The order of the levels of a Navarro–Frenk–White halo

In the continuum in three dimensions, H = −½∇² + V(r) (ħ = 1, unit mass), with V(r) = −200 ln(1 + r)/r. A level's label starts with its number of radial nodes plus one. In what order do the lowest levels come, and how short a proof does each step have?

Bounds are rounded outwards (lower ones down, upper ones up), and each staircase's heights away from the curve that it bounds, sometimes with an extra margin. Gaps between levels come from the printed numbers.

At a fixed energy ε, w = √r times the radial function obeys w″ = Qw in the variable ln r, with Q = (ℓ + ½)² + 2r²(V − ε). By Sturm's theorem its zeros count the sector's levels below ε, and raising Q can only remove zeros. So a staircase above Q can prove that one level is below ε, and a staircase below Q that the next is above. The table lists consecutive levels from a validated integration, with the running number of states, not counting spin. It then gives the gap to the next level, between the middles of their intervals and relative to the lower one's binding energy, a separating ε, and the fewest steps found for the two staircases, with at most 60 each and round radii.

level | E between | states | gap | ε | steps
1s | −165.1 and −165.0 | 1 | 7.9% | −156 | 5 + 4
1p | −151.97 and −151.96 | 4 | 5.0% | −148 | 8 + 12
2s | −144.39 and −144.38 | 5 | 1.9% | −143 | 38 + 11
1d | −141.61 and −141.60 | 10 | 4.1% | −139 | 10 + 11
2p | −135.83 and −135.82 | 13 | 2.1% | −134 | 24 + 12
1f | −132.98 and −132.97 | 20 | 2.2% | −132 | 19 + 33
3s | −130.12 and −130.11 | 21 | 1.4% | – | none found
2d | −128.32 and −128.31 | 26 | 2.2% | −126.4 | 19 + 13
1g | −125.55 and −125.54 | 35 | – | – | –

Three of these pairs of staircases are written out below. On a step of height ±k², let a be k times its length in ln r. Then y = w′/w becomes k(y + k tanh a)/(k + y tanh a) for +k², and k(y − k tan a)/(k + y tan a) for −k². A finite first step starts w at y = k, and the last step adds a zero if it's entered with y < −k. A wall is an infinitely high step, which starts w at zero or ends the count. Each row gives the radius where a step ends, its height (proved in interval arithmetic), a, the new y and the zeros so far. The proof itself uses unrounded a and y.

For 1p < −148, Q = 2.25 + 296r² − 400r ln(1 + r), and a staircase above Q must give at least one zero:
r | height | a | y | zeros
0.19 | 2.26 | – | 1.503 | 0
0.28 | −0.28 | 0.2052 | 0.8755 | 0
0.37 | −2.19 | 0.4125 | 0.1811 | 0
0.61 | −3.8 | 0.9746 | −2.367 | 0
0.72 | −0.49 | 0.1161 | −4.043 | 0
0.86 | 7.7 | 0.4930 | −8.295 | 0
1.2 | 50.04 | 2.357 | 8.876 | 1
∞ | wall | – | – | 1

For 2s > −148, Q = 0.25 + 296r² − 400r ln(1 + r), and a staircase below Q must give at most one zero:
r | height | a | y | zeros
0.035 | 0.13 | – | 0.3606 | 0
0.066 | −0.15 | 0.2457 | 0.2136 | 0
0.092 | −0.49 | 0.2325 | 0.04462 | 0
0.12 | −0.93 | 0.2562 | −0.2055 | 0
0.15 | −1.48 | 0.2715 | −0.5710 | 0
0.19 | −2.29 | 0.3577 | −1.323 | 0
0.25 | −3.57 | 0.5185 | −4.000 | 0
0.67 | −6.85 | 2.580 | −1.200 | 1
0.76 | −4.32 | 0.2620 | −2.079 | 1
0.88 | −0.64 | 0.1173 | −3.133 | 1
1.05 | 7.26 | 0.4759 | −4.000 | 1
∞ | 25.09 | – | k ≈ 5.009 | 1

For 1d < −139, Q = 6.25 + 278r² − 400r ln(1 + r), and a staircase above Q must give at least one zero:
r | height | a | y | zeros
0.225 | 6.26 | – | 2.502 | 0
0.31 | 2.06 | 0.4600 | 1.783 | 0
0.38 | −0.51 | 0.1454 | 1.229 | 0
0.45 | −2.56 | 0.2705 | 0.6473 | 0
0.52 | −4.33 | 0.3009 | 0.001556 | 0
0.73 | −5.65 | 0.8063 | −2.475 | 0
0.84 | −2.47 | 0.2206 | −4.372 | 0
0.98 | 5.47 | 0.3605 | −10.07 | 0
1.35 | 51.53 | 2.299 | 8.096 | 1
∞ | wall | – | – | 1

For 2p > −139, Q = 2.25 + 278r² − 400r ln(1 + r), and a staircase below Q must give at most one zero:
r | height | a | y | zeros
0.115 | 0.9 | – | 0.9487 | 0
0.17 | −0.4 | 0.2472 | 0.5724 | 0
0.22 | −1.8 | 0.3459 | 0.07702 | 0
0.26 | −3 | 0.2893 | −0.4329 | 0
0.31 | −4.6 | 0.3772 | −1.394 | 0
0.38 | −6.6 | 0.5231 | −4.185 | 0
0.83 | −10.6 | 2.544 | −1.049 | 1
0.94 | −6.9 | 0.3269 | −2.243 | 1
1.05 | −1.3 | 0.1262 | −3.182 | 1
1.25 | 7.2 | 0.4678 | −4.168 | 1
∞ | 31.1 | – | k ≈ 5.577 | 1

For 2d < −126.4, Q = 6.25 + 252.8r² − 400r ln(1 + r), and a staircase above Q must give at least two zeros:
r | height | a | y | zeros
0.17 | 6.3 | – | 2.510 | 0
0.225 | 2.9 | 0.4773 | 1.974 | 0
0.27 | 0.8 | 0.1631 | 1.562 | 0
0.31 | −1.1 | 0.1449 | 1.157 | 0
0.34 | −2.9 | 0.1573 | 0.8007 | 0
0.37 | −4.3 | 0.1753 | 0.4056 | 0
0.4 | −5.7 | 0.1861 | −0.04262 | 0
0.43 | −7.1 | 0.1927 | −0.5643 | 0
0.47 | −8.5 | 0.2593 | −1.410 | 0
0.52 | −10.3 | 0.3245 | −2.921 | 0
0.74 | −12.4 | 1.242 | 9.239 | 1
0.96 | −19.1 | 1.138 | −0.03754 | 1
1.05 | −16.5 | 0.3640 | −1.591 | 1
1.15 | −11.5 | 0.3085 | −3.141 | 1
1.25 | −4.2 | 0.1709 | −4.751 | 1
1.35 | 5.6 | 0.1821 | −6.775 | 1
1.5 | 25.3 | 0.5300 | −12.52 | 1
1.9 | 109.7 | 2.476 | 12.29 | 2
∞ | wall | – | – | 2

For 1g > −126.4, Q = 20.25 + 252.8r² − 400r ln(1 + r), and a staircase below Q must give no zeros:
r | height | a | y | zeros
0.4 | 6.86 | – | 2.619 | 0
0.47 | 3.66 | 0.3085 | 2.264 | 0
0.53 | 1.1 | 0.1260 | 1.885 | 0
0.58 | −0.84 | 0.08262 | 1.546 | 0
0.63 | −2.54 | 0.1318 | 1.183 | 0
0.68 | −3.97 | 0.1522 | 0.8040 | 0
0.74 | −5.27 | 0.1941 | 0.3300 | 0
1 | −6.27 | 0.7540 | −1.799 | 0
1.1 | −4.21 | 0.1956 | −2.669 | 0
1.2 | −0.32 | 0.04922 | −3.513 | 0
1.3 | 5.82 | 0.1931 | −4.226 | 0
1.5 | 14.36 | 0.5423 | −5.247 | 0
∞ | 39.27 | – | k ≈ 6.267 | 0